Searching for the best lower bound from a fixed number of operators: 5 electrons in 5 orbitals of the cyclohexadienyl radical with its C6–H13 bond stretched to 2.50 Å

The cyclohexadienyl radical (C₆H₇, SMILES C1=C[CH]C=CC1, with its heavy atoms numbered from the left), with its C6–H13 bond stretched from 1.10 to 2.50 Å. Bond lengths in Å: C1–C2, C4–C5 1.36; C2–C3, C3–C4 1.40; C5–C6 1.49. We keep 5 electrons in 5 localized ROHF/6-31G orbitals of the doublet, and freeze the other 38. Filled in the mean field: 1 = π(C1–C2–C3), 2 = π(C3–C4–C5). Half filled: 3 = s(H13). Empty: 4 = π*(C2–C3–C4), 5 = π*(C4–C5–C6).

Let a_p and b_p remove an up and a down electron from orbital p, and E_pq = a_p†a_q + b_p†b_q. Then H = Σ h_pq E_pq + ½ Σ (pq|rs) (E_pq E_rs − δ_qr E_ps) is defined by these rounded integrals, with h_pq = h_qp and (pq|rs) = (qp|rs) = (rs|pq). Any others are set to zero. That can drop small repulsion integrals, apart from their mean field, which we add to h. With that and the rounding, this H is only a model of the active space. Energies are in millihartree.
h11 = −1397, h22 = −1397, h33 = −977, h44 = −1085, h55 = −967, h12 = −69, h13 = −4, h14 = 12, h15 = 10, h23 = −4, h24 = 12, h25 = −40, h34 = 29, h35 = −26, h45 = 42
(11|11) = 396, (11|22) = 245, (11|33) = 132, (11|44) = 339, (11|55) = 224, (22|22) = 396, (22|33) = 132, (22|44) = 339, (22|55) = 360, (33|33) = 610, (33|44) = 127, (33|55) = 168, (44|44) = 432, (44|55) = 271, (55|55) = 444
(12|12) = 24, (13|13) = 2, (14|14) = 66, (15|15) = 19, (23|23) = 2, (24|24) = 66, (25|25) = 77, (34|34) = 3, (35|35) = 3, (45|45) = 34
(11|12) = 12, (11|14) = 40, (11|15) = −37, (11|23) = 8, (11|24) = −39, (11|25) = 7, (11|34) = −10, (11|35) = 3, (11|45) = −20, (22|12) = 12, (22|13) = 8, (22|14) = −39, (22|15) = 20, (22|24) = 40, (22|25) = 34, (22|34) = −10, (22|35) = 14, (22|45) = 53, (33|12) = −9, (33|13) = −8, (33|14) = 3, (33|15) = 6, (33|23) = −8, (33|24) = 3, (33|25) = −14, (33|34) = 24, (33|35) = −24, (33|45) = −14, (44|12) = 47, (44|13) = 10, (44|14) = −41, (44|15) = −18, (44|23) = 10, (44|24) = −41, (44|25) = 45, (44|34) = −18, (44|35) = 5, (44|45) = 22, (55|12) = −22, (55|13) = 5, (55|14) = −10, (55|15) = 41, (55|23) = −10, (55|24) = 49, (55|25) = −39, (55|35) = 17, (55|45) = 23
(12|13) = 4, (12|14) = −23, (12|15) = −7, (12|23) = 4, (12|24) = −23, (12|25) = 19, (12|34) = −5, (12|45) = 5, (13|14) = −5, (13|24) = −2, (13|45) = 2, (14|15) = −16, (14|23) = −2, (14|24) = 18, (14|25) = −10, (14|34) = 6, (14|45) = −19, (15|23) = −4, (15|24) = 11, (15|25) = −16, (15|35) = 4, (15|45) = 7, (23|24) = −5, (23|25) = 7, (24|25) = 19, (24|34) = 6, (24|35) = 3, (24|45) = 26, (25|34) = −3, (25|35) = −5, (25|45) = 29, (34|35) = −2, (34|45) = −2, (35|45) = 4

E₀ is the lowest energy of this finite-basis H for 5 electrons with total spin 1/2. ⟨H⟩ is linear in the moments γ_pq = ⟨E_pq⟩ and Γ(pq|rs) = ⟨E_pq E_rs⟩ − δ_qr γ_ps, the spin-free one- and two-electron reduced density matrices (RDMs). As H is real, we can take the state to be real, with γ_pq = γ_qp and Γ(pq|rs) = Γ(rs|pq) = Γ(qp|sr). Minimizing ⟨H⟩ over all values of the moments that meet a chosen set of necessary conditions is a semidefinite program, and gives a lower bound (the variational 2-RDM method, or bootstrap).

Our operators are the excitations E_pq, the triplet excitations M_pq = √6 b_p†a_q, the singlet pairs S_pq = b_q a_p + b_p a_q, the triplet pairs T_pq = √6 a_q a_p, the hole pairs S† and T†, and c_p = √2 a_p and c†. The square roots only clear fractions. Averaging a state over all directions of its spin leaves γ and Γ unchanged, so we always do so, for trial states too. Then γ and Γ determine the averages of our operators' products. Normal ordering gives
⟨E_pq†E_rs⟩ = δ_pr γ_qs + Γ(qp|rs)
⟨M_pq†M_rs⟩ = 3δ_pr γ_qs − Γ(qp|rs) − 2Γ(qs|rp)
⟨S_pq†S_rs⟩ = Γ(pr|qs) + Γ(ps|qr)
For holes, add 2δ_pq w_rs + 2δ_rs w_pq − δ_ps w_rq − δ_rq w_ps to each Γ(pq|rs), where w = δ − γ.

The N-representability conditions that we impose are:
- Sum rules, two for the number of electrons and one for the total spin: Σ γ_pp = 5, Σ_r Γ(pq|rr) = 4γ_pq and Σ Γ(pq|qp) = −4.
- Box bounds: 0 ≤ γ_pp ≤ 2, 0 ≤ Γ(pp|qq) ≤ 4, and any other γ is within ±1 and Γ within ±2.
- ⟨A†A⟩ ≥ 0 for each single operator A above.
- The square O†O has ⟨O†O⟩ ≥ 0 for every real combination O of the operators in a chosen basis, so that their moment matrix ⟨A†B⟩ is positive semidefinite. It has a block for each type of operator, and the constant 1 counts as type E. Complete blocks give the P (S, T), Q (S†, T†) and G (E, M) conditions.

This H is small enough to diagonalize, so we do that first. To make a trial state, we take the main kets of the exact lowest state, and optimize and round their amplitudes. This trial state, which we don't normalize, gives an upper bound. In its kets, pq creates the singlet pair a_p†b_q† + a_q†b_p†, pp creates a_p†b_p†, and a lone p creates a_p†.
ψ = 500|11 22 3⟩ − 44|11 55 3⟩ − 39|22 44 3⟩ − 30|11 44 3⟩ + 17|22 45 3⟩ − 15|12 55 3⟩ + 13|12 44 3⟩ − 11|11 45 3⟩ − 11|22 55 3⟩ − 9|15 24 3⟩ − 7|11 25 3⟩ − 7|14 22 3⟩ + 6|15 22 3⟩ + 6|44 55 3⟩ + 5|11 33 5⟩ + 4|14 25 3⟩ − 4|22 33 4⟩ + 4|22 44 1⟩ + 3|11 44 2⟩ − 3|15 33 2⟩
Its energy is U ≈ −4339.073, and its correlation energy, counted from its first ket, is 22. The orbitals hold 1.98, 1.97, 1.00, 0.03 and 0.03 electrons, each rounded separately. By the gap we mean U minus the lower bound, and by a gain or loss a rise or fall of the lower bound. We also solve with complete blocks beforehand, and use that bound and E₀ to judge our progress and decide when to stop.

We start with the operators that come nearest to annihilating ψ, those whose ⟨A†A⟩ in ψ is under 0.5 times its average over all states with this number and spin:
Block E: all but the constant, E11, E22, E31, E32, E33, E41, E42, E43, E51, E52 and E53
Block M: all but M31, M32, M33, M41, M42, M43, M51, M52 and M53
Block S: all but S11, S12, S13, S22 and S23
Block S†: all but S34†, S35†, S44†, S45† and S55†
Block T: all but T12, T13 and T23
Block T†: all but T34†, T35† and T45†
Block c: c4, c5
Block c†: c1†, c2†
The bound is then −5347.

We may add 15 operators, and want the smallest gap. We first choose them greedily. At each step we look for single operators or small groups that would rule out the current minimizer, and shortlist them, mainly by cheap estimates that use ψ. We try each candidate by solving again, and keep the one that raises the bound most per operator. Those that we show or work through are picked afterwards: the winner, and a sample that favours large gains and violations. Choices are made before rounding, and ties or very near ties are broken arbitrarily. Gains, losses and computed bounds follow from the rounded gaps, so a very small gain or loss shows as zero. Moments, matrix entries, weights and other diagnostics are each rounded from unrounded values, so they can disagree in the last digits, or show as zero when small. Numbers are computed in floating point unless they are called proved. Proved bounds are rounded outwards, and the windows between them come from the printed numbers, as do percentages. By the minimizer we mean the optimal moments, taken near their analytic centre if they aren't unique.

The dual solution is a certificate: it writes ⟨H⟩ as the bound plus nonnegative terms, such as weighted squares. A term's slack is its value in ψ, so the slacks add up to the gap and show where the bound, or ψ, falls short. In a tight certificate, an operator's square can therefore have a large weight only if the operator nearly annihilates ψ. A certificate's split into squares isn't unique, so squares that we quote in different places can come from different splits. In tables, O combines the new operators, and perhaps some already in the basis, so that its square has a negative average at the minimizer.

Step 1. The gap is 1008. We try 40 candidates, and show 7.
The off-diagonal moments that lower the minimizer's energy most, relative to ψ, are Γ(25|25) = −2 (−0.17 in ψ; coefficient 77 in ⟨H⟩, counting every term with this moment), Γ(24|24) = −2 (−0.12 in ψ; coefficient 66 in ⟨H⟩) and Γ(14|14) = −2 (−0.15 in ψ; coefficient 66 in ⟨H⟩).
add | O | ⟨O†O⟩ | in ψ | gain
E43 | E43 + 0.8 E14 + 0.8 E24 | −5.4 | 1.0 | 64
E52 | E14 + E15 − E52 | −6.0 | 1.7 | 374
M42 | M13 − M14 + M42 | −18 | 5.6 | 348
M52 | M15 − M23 + M52 | −18 | 5.5 | 358
S12 | S12 − 0.8 S34 + 0.8 S44 | −11 | 1.8 | 151
S22 | S22 − S34 + S35 | −12 | 3.9 | 392
S44† | S11† + S12† + S44† | −12 | 3.2 | 367
We keep S22, which takes a singlet pair from π(C3–C4–C5). The new certificate has S22 in the square of S55 + 0.86 S44 + 0.49 S45 + 0.26 S22 + …, with weight 74, and its cross terms with S22 supply all of the coefficient 77 of Γ(25|25) in ⟨H⟩.

Step 2. The gap is 616. We try 38 candidates, and show 10.
Off the diagonal, the energy is lowered most by Γ(14|14) = −2 (−0.15 in ψ; coefficient 66 in ⟨H⟩), Γ(14|24) = −2 (−0.05 in ψ; coefficient 36 in ⟨H⟩), Γ(15|25) = 2 (0.06 in ψ; coefficient −32 in ⟨H⟩) and Γ(14|15) = 2 (0.07 in ψ; coefficient −32 in ⟨H⟩).
The minimizer has Γ(13|14) = 2 (0.01 in ψ; coefficient −10 in ⟨H⟩), Γ(14|15) = 2 (0.07 in ψ; coefficient −32 in ⟨H⟩), Γ(11|11) = 1.92, Γ(33|44) = 0.06, Γ(34|43) = −0.03, Γ(34|45) = 0.01, Γ(35|44) = −0.01, Γ(44|55) = 0.01 and Γ(45|54) = 0.00. For O = S11 − S34 − S45,
⟨O†O⟩ = 2Γ(11|11) + [Γ(33|44) + Γ(34|43)] + [Γ(44|55) + Γ(45|54)] − 4Γ(13|14) − 4Γ(14|15) + 2[Γ(34|45) + Γ(35|44)] = 3.84 + 0.03 + 0.01 − 8.00 − 8.00 + 0.00 = −12.12, against 3.7 in ψ.
Adding S11 would constrain Γ(14|14), Γ(14|15), Γ(15|15) and Γ(13|14), whose box-bound terms have slack 122 + 62 + 37 + 20 = 241. It gains 239.
Other candidates:
add | O | ⟨O†O⟩ | in ψ | gain
E41 | E15 − E34 − E41 | −6.0 | 1.8 | 324
E42 | E15 + E34 + E42 | −6.0 | 1.8 | 151
E52 | E15 + E34 − E52 | −6.0 | 1.9 | 132
M41 | M15 − M34 + M41 | −18 | 5.5 | 313
M42 | M13 − M34 + M42 | −18 | 5.9 | 126
M43 | M24 − 0.8 M43 | −7.7 | 1.9 | 55
M51 | M15 + M35 − M51 | −18 | 5.7 | 183
S12 | S12 + 0.8 S44 − 0.8 S55 | −11 | 1.6 | 147
S44† | S11† + S12† + S44† | −12 | 3.2 | 239
We keep E41, which moves an electron from π(C1–C2–C3) to π*(C2–C3–C4).

Step 3. The gap is 291.5. We try 40 candidates, and show 11.
(a) The minimizer has Γ(15|15) = −2 (−0.04 in ψ; coefficient 19 in ⟨H⟩), Γ(15|24) = −2 (−0.09 in ψ; coefficient 22 in ⟨H⟩), γ11 = 1.86, γ44 = 0.13, γ55 = 0.09, Γ(15|42) = −0.03, Γ(15|51) = −0.05 and Γ(24|42) = −0.05. For O = E15 + E24 + E51,
⟨O†O⟩ = [γ55 + Γ(15|51)] + [γ44 + Γ(24|42)] + [γ11 + Γ(15|51)] + 2Γ(15|42) + 2Γ(15|15) + 2Γ(15|24) = 0.04 + 0.08 + 1.81 − 0.06 − 4.00 − 4.00 = −6.13, against 1.7 in ψ.
Adding E51 would constrain Γ(15|25), Γ(15|24), Γ(15|15), Γ(15|35) and Γ(15|23), whose box-bound terms have slack 62 + 42 + 37 + 16 + 16 = 173. It gains 164.6.
(b) The minimizer has Γ(15|15) = −2 (−0.04 in ψ; coefficient 19 in ⟨H⟩) and Γ(15|35) = −2 (0.00 in ψ; coefficient 8 in ⟨H⟩). For A = M15, B = M51 and C = M35,
⟨A†A⟩ = 3γ55 − 2Γ(11|55) − Γ(15|51) = 0.03
⟨A†B⟩ = −3Γ(15|15) = 6, ⟨B†B⟩ = 3γ11 − 2Γ(11|55) − Γ(15|51) = 5.34
⟨A†C⟩ = −2Γ(13|55) − Γ(15|53) = −0.02, ⟨B†C⟩ = −3Γ(15|35) = 6, ⟨C†C⟩ = 3γ55 − 2Γ(33|55) − Γ(35|53) = 0.19
So O = A − B + 0.9C has ⟨O†O⟩ = −17, against 5.6 in ψ.
Adding M51 would constrain Γ(15|25), Γ(15|24), Γ(15|15), Γ(15|35) and Γ(15|23), whose box-bound terms have slack 62 + 42 + 37 + 16 + 16 = 173. It gains 127.8.
Gains from other candidates: E43 → 37.5; M41 → 51.0; M42 → 59.8; M52 → 129.2; M53 → 43.2; S23 → 47.2; S35† → 2.0; S55† → 135.2; T13 → 3.5.
We keep E51, which moves an electron from π(C1–C2–C3) to π*(C4–C5–C6). The new certificate has E51 in the square of E25 − 0.69 E24 − 0.59 E15 − 0.34 E51 + …, with weight 48, and its cross terms with E51 supply all of the coefficient −32 of Γ(15|25) in ⟨H⟩.

Step 4. The gap is 126.9. We try 38 candidates, and show 10.
Slack in each block or other part of the certificate, leaving out any that rounds to zero: box bounds 80, E 22, M 4, S 14, S† 4, T 1, T† 2.
Terms with most slack, taking at most one from each block: 12(2 + Γ(24|34)) has 24; 10(2 − Γ(25|35)) has 20; the square of E14 + 0.57 E24 + 0.41 E41 − 0.41 E15 + … with weight 79 has 14.
(a) The minimizer has Γ(24|34) = −2 (−0.01 in ψ; coefficient 12 in ⟨H⟩), γ22 = 1.89, γ33 = 1.00, γ44 = 0.13, Γ(22|33) = 1.94, Γ(23|32) = −0.96 and Γ(44|44) = 0.09. For O = S23† + 0.6 S44†,
⟨O†O⟩ = [2 − γ22 − γ33 + Γ(22|33) + Γ(23|32)] + 0.36[4 − 4γ44 + 2Γ(44|44)] + 2.4Γ(24|34) = 0.09 + 1.32 − 4.80 = −3.39, against 1.4 in ψ.
Adding S44† would constrain Γ(24|34), whose box-bound term has slack 24. It gains 40.0.
(b) The minimizer has Γ(25|35) = 2 (0.00 in ψ; coefficient −10 in ⟨H⟩), γ55 = 0.12, Γ(22|55) = 0.07, Γ(25|52) = 0.00, Γ(33|55) = 0.06 and Γ(35|53) = 0.04. For O = M25 + 0.8 M53,
⟨O†O⟩ = [3γ55 − 2Γ(22|55) − Γ(25|52)] + 0.64[3γ33 − 2Γ(33|55) − Γ(35|53)] − 4.8Γ(25|35) = 0.22 + 1.82 − 9.60 = −7.56, against 2.0 in ψ.
Adding M53 would constrain Γ(25|35), Γ(24|35), Γ(25|34) and Γ(22|35), whose box-bound terms have slack 20 + 12 + 12 + 2 = 46. It gains 27.9.
(c) For O = S44 + 0.9 S23,
⟨O†O⟩ = 2Γ(44|44) + 0.81[Γ(22|33) + Γ(23|32)] + 3.6Γ(24|34) = 0.18 + 0.79 − 7.20 = −6.23, against 0.82 in ψ.
Adding S23 would constrain Γ(24|34), Γ(25|35), Γ(24|35), Γ(25|34) and 2 more, whose box-bound terms have slack 24 + 20 + 12 + 12 + 4 = 72. It gains 47.0.
Gains from other candidates: E42 → 47.0; E43 → 37.6; M42 → 37.8; M43 → 31.2; S35† → 2.2; S55† → 26.6; T12 → 3.3.
We keep S23, which takes a singlet pair from π(C3–C4–C5) and s(H13).

Steps 5 to 13, showing only what we keep:
step | gap | add | O | ⟨O†O⟩ | in ψ | gain
5 | 79.9 | E42 | E13 − 0.7 E42 | −1.8 | 1.0 | 33.5
6 | 46.4 | S44† | S11† + 0.3 S44† | −0.22 | 0.20 | 12.5
7 | 33.9 | E52 | E34 − 0.3 E52 | −0.20 | 0.19 | 11.9
8 | 21.95 | S11 | S44 − S45 + 0.2 S11 | −0.18 | 0.040 | 3.34
9 | 18.61 | S55† | S13† + S22† + 0.3 S55† | −0.20 | 0.21 | 2.98
10 | 15.63 | E22, E33 | E33 + 0.5 E14 − 0.5 E22 − 0.5 E44 | −0.093 | 0.019 | 4.23
11 | 11.40 | S45† | S11† − 0.2 S45† + 0.1 S44† | −0.035 | 0.038 | 1.71
12 | 9.69 | S12 | S55 − 0.1 S12 + 0.1 S22 − 0.1 S23 | −0.018 | 0.016 | 1.03
13 | 8.66 | M41, M52 | M25 + 0.9 M14 − 0.9 M15 + 0.7 M24 − 0.2 M41 − 0.2 M52 | −0.19 | 0.14 | 1.28

With 15 operators added, the bound is −4346.45 and the gap is 7.38.

Later choices can make earlier ones redundant, so we next try swaps. We take out each of the added operators in turn, try up to 20 likely others in its place, and list the best of them. For up to seven rounds we make the best swap, unless it gains very little. After the first round, a table may show only the best swap and a random sample of the others.

Swap 1. The gap is 7.38.
Terms with most slack: the square of M44 + 0.97 M15 − 0.94 M25 + 0.93 M54 + … with weight 6.7 has 1.2; the square of E24 + 0.6 E15 + 0.57 E14 − 0.49 E25 + … with weight 40 has 1.0.
take out | gap without it | put in | gap then
E22 | 9.86 | 1 | 7.35
E33 | 10.05 | E11 | 8.06
E41 | 8.37 | M42 | 7.43
E42 | 9.10 | M42 | 7.86
E51 | 8.08 | M42 | 7.02
E52 | 9.96 | E53 | 8.52
M41 | 8.14 | M42 | 7.49
M52 | 8.33 | M42 | 7.57
S11 | 9.50 | 1 | 7.51
S12 | 8.26 | M42 | 7.11
S22 | 11.29 | 1 | 9.98
S23 | 8.00 | M42 | 6.91
S44† | 11.25 | 1 | 8.45
S45† | 8.56 | 1 | 7.42
S55† | 8.68 | M42 | 7.56
We swap S23 for M42.

Swap 2. The gap is 6.91.
Off the diagonal, the energy is lowered most by Γ(22|35) = −0.15 (0.00 in ψ; coefficient 28 in ⟨H⟩), Γ(11|24) = 0.04 (0.00 in ψ; coefficient −78 in ⟨H⟩), Γ(22|34) = 0.16 (0.00 in ψ; coefficient −20 in ⟨H⟩) and Γ(11|34) = 0.16 (0.00 in ψ; coefficient −20 in ⟨H⟩).
take out | gap without it | put in | gap then
E22 | 9.44 | 1 | 6.81
E52 | 9.56 | E53 | 8.34
S11 | 8.93 | 1 | 6.93
S45† | 8.05 | 1 | 7.00
S55† | 8.00 | M53 | 7.05
Without E22, the minimizer has Γ(14|33) = −0.065 (−0.03 in ψ; coefficient 6 in ⟨H⟩), γ11 = 1.95, γ14 = −0.035, γ33 = 1.001, γ44 = 0.049, Γ(14|14) = −0.22, Γ(14|41) = 0.001 and Γ(33|33) = 0.001. For O = E33 + 0.9 E14 + 0.1 E41 − 1,
⟨O†O⟩ = [γ33 + Γ(33|33)] + 0.81[γ44 + Γ(14|41)] + 0.01[γ11 + Γ(14|41)] + 1 + 2Γ(14|33) − 2γ33 + 0.18Γ(14|14) − 2γ14 = 2.062 (diagonal) − 2.102 (cross terms) = −0.040, against 0.0076 in ψ.
We swap E22 for the constant.

Swap 3. The gap is 6.81.
take out | gap without it | put in | gap then
E51 | 7.51 | S35† | 6.86
M52 | 8.24 | S23 | 7.34
S11 | 7.81 | S35† | 6.89
S12 | 7.56 | S35† | 6.70
S44† | 9.99 | E11 | 8.38
Without S12, the minimizer has γ35 = −0.07 (0.00 in ψ; coefficient −52 in ⟨H⟩) and Γ(23|25) = −0.10 (−0.01 in ψ; coefficient 14 in ⟨H⟩). For A = S33†, B = S22† and C = S35†,
⟨A†A⟩ = 4 − 4γ33 + 2Γ(33|33) = 0.000
⟨A†B⟩ = 2Γ(23|23) = 0.000, ⟨B†B⟩ = 4 − 4γ22 + 2Γ(22|22) = 0.06
⟨A†C⟩ = −2γ35 + 2Γ(33|35) = 0.15, ⟨B†C⟩ = 2Γ(23|25) = −0.21, ⟨C†C⟩ = 2 − γ33 − γ55 + Γ(33|55) + Γ(35|53) = 0.99
So O = A − 0.5B − 0.2C has ⟨O†O⟩ = −0.047, against 0.048 in ψ.
We swap S12 for S35†.

Swap 4. The gap is 6.70.
Slack by part: E 2.0, M 2.3, S 0.8, S† 1.2, T 0.2, T† 0.2.
take out | gap without it | put in | gap then
E41 | 7.72 | E53 | 6.93
E51 | 7.53 | M51 | 6.85
M41 | 8.07 | S12 | 7.31
M42 | 8.31 | S12 | 7.47
S11 | 7.44 | E53 | 6.64
S55† | 9.37 | E11 | 7.20
Without S11, the minimizer has Γ(24|35) = −0.14 (0.00 in ψ; coefficient 6 in ⟨H⟩) and Γ(15|35) = −0.10 (0.00 in ψ; coefficient 8 in ⟨H⟩). For A = E24, B = E15, C = E53 and D = E42,
⟨A†A⟩ = γ44 + Γ(24|42) = 0.018
⟨A†B⟩ = Γ(15|42) = 0.000, ⟨B†B⟩ = γ55 + Γ(15|51) = 0.013
⟨A†C⟩ = Γ(24|35) = −0.138, ⟨B†C⟩ = Γ(15|35) = −0.099, ⟨C†C⟩ = γ33 + Γ(35|53) = 0.99
⟨A†D⟩ = Γ(24|24) = −0.12, ⟨B†D⟩ = Γ(15|24) = −0.07, ⟨C†D⟩ = Γ(24|53) = 0.01, ⟨D†D⟩ = γ22 + Γ(24|42) = 1.94
So O = A + 0.7B + 0.2C + 0.1D has ⟨O†O⟩ = −0.033, against 0.047 in ψ.
We swap S11 for E53.

Swap 5. The gap is 6.64.
take out | gap without it | put in | gap then
1 | 10.52 | E11 | 6.79
E33 | 10.44 | E11 | 7.71
E41 | 8.13 | S11 | 6.93
E42 | 8.27 | S11 | 7.16
E51 | 8.18 | S11 | 7.10
E52 | 8.59 | M51 | 7.50
E53 | 7.44 | S11 | 6.70
M41 | 8.20 | S11 | 7.48
M42 | 8.15 | E11 | 7.41
M52 | 7.87 | S12 | 7.26
S22 | 10.66 | E11 | 7.70
S35† | 7.71 | E32 | 6.80
S44† | 11.82 | S11 | 9.50
S45† | 7.75 | E11 | 6.82
S55† | 10.28 | E11 | 8.19
These swaps would gain very little, if anything, so we stop.

A greedy search favours the blocks that it has already opened. So for each block that lacks more than 5 operators at the start, we also try filling it first, and using the others only once it stops gaining. In both stages we undo any last steps that gain little per operator. These are the operators picked, with the gap after each:
Block E first: E52 → 634; E41 → 348; E42 → 127.7; E51 → 59.0; E33 → 51.9; E22 → 38.8; the constant → 32.4; E32, E43 and E53 → 29.13; E31 → 28.44; S22 → 16.37; S11 → 10.22; S12 → 8.39; S44† → 7.69.
Block M first: M52 → 650; M42 → 346; M41 → 116.9; M51 → 54.3; M53 → 48.4; M32 → 43.5; M31 → 40.5; M43 → 37.8; S44† → 26.76; S22 → 21.07; E52 → 16.20; E41 → 13.47; S55† → 11.25; S11 → 9.79; E42 → 8.56.
We also try a beam search, with a tighter shortlist. It extends each basis by only its most promising candidates, and keeps the best four such bases of each size, counting those with equal gaps as one. It picks these, with the gap after each: E52 → 634; M41 → 300; E42 → 122.3; E51 → 56.7; S22 → 37.9; S44† → 26.49; M53 → 22.05; S11 → 18.92; S12 → 16.36; E22 and E33 → 11.86; the constant → 10.44; M52 → 9.39; M42 → 7.74; E41 → 6.76.

We can also work downwards, by completing blocks and then repeatedly dropping the new operators that the certificate needs least, until few enough are left:
blocks completed | new operators | gap with them all | left after pruning | gap
all | 43 | 2.456 | 1, E11, E22, E42, E51, E52, M41, M42, M52, S11, S12, S22, S44†, S45†, S55† | 7.16

The best choice that we kept is the constant, E33, E41, E42, E51, E52, E53, M41, M42, M52, S22, S35†, S44†, S45† and S55†, with a gap of 6.64 against the greedy 7.38. It has 11 operators in common with the greedy choice.

Completing every block, which gives all of P, Q and G, would leave a gap of 2.456. Adding the T1 and T2 conditions as well, ⟨O†O + OO†⟩ ≥ 0 for every cubic O, would leave 0.366.

The sum-of-squares certificate for the conditions that we chose, rounded to rational numbers and verified in exact arithmetic, proves E₀ ≥ −4345.72. These are some of its main squares:
weight | operator | slack
74 | S22† − 0.33 S12† + 0.31 S24† + 0.2 S11† + … | 0.4
72 | E24 + 0.6 E15 + 0.47 E55 − 0.4 E44 + … | 0.9
66 | E14 − 0.26 E15 − 0.25 E25 − 0.2 E13 + … | 0.3
57 | S11† + 0.53 S14† − 0.37 S15† + 0.22 S12† + … | 0.4
50 | S55 + 0.69 S45 + 0.35 S44 + 0.33 S24 + … | 0.3
15 | M24 + 0.95 M14 − 0.68 M15 − 0.38 M13 + … | 0.7
Since S22† puts an electron into the nearly full π(C3–C4–C5), it nearly annihilates ψ, and its square averages to only 0.049 there.
Since E24 takes an electron from the nearly empty π*(C2–C3–C4), it nearly annihilates ψ, and its square averages to only 0.013 there.

With the trial state, we have proved −4345.72 ≤ E₀ ≤ −4339.07, a window of 6.65, or 30% of ψ's correlation energy. Our earlier diagonalization gave E₀ ≈ −4339.40, so the lower bound is off by 6.32 and the upper by 0.33.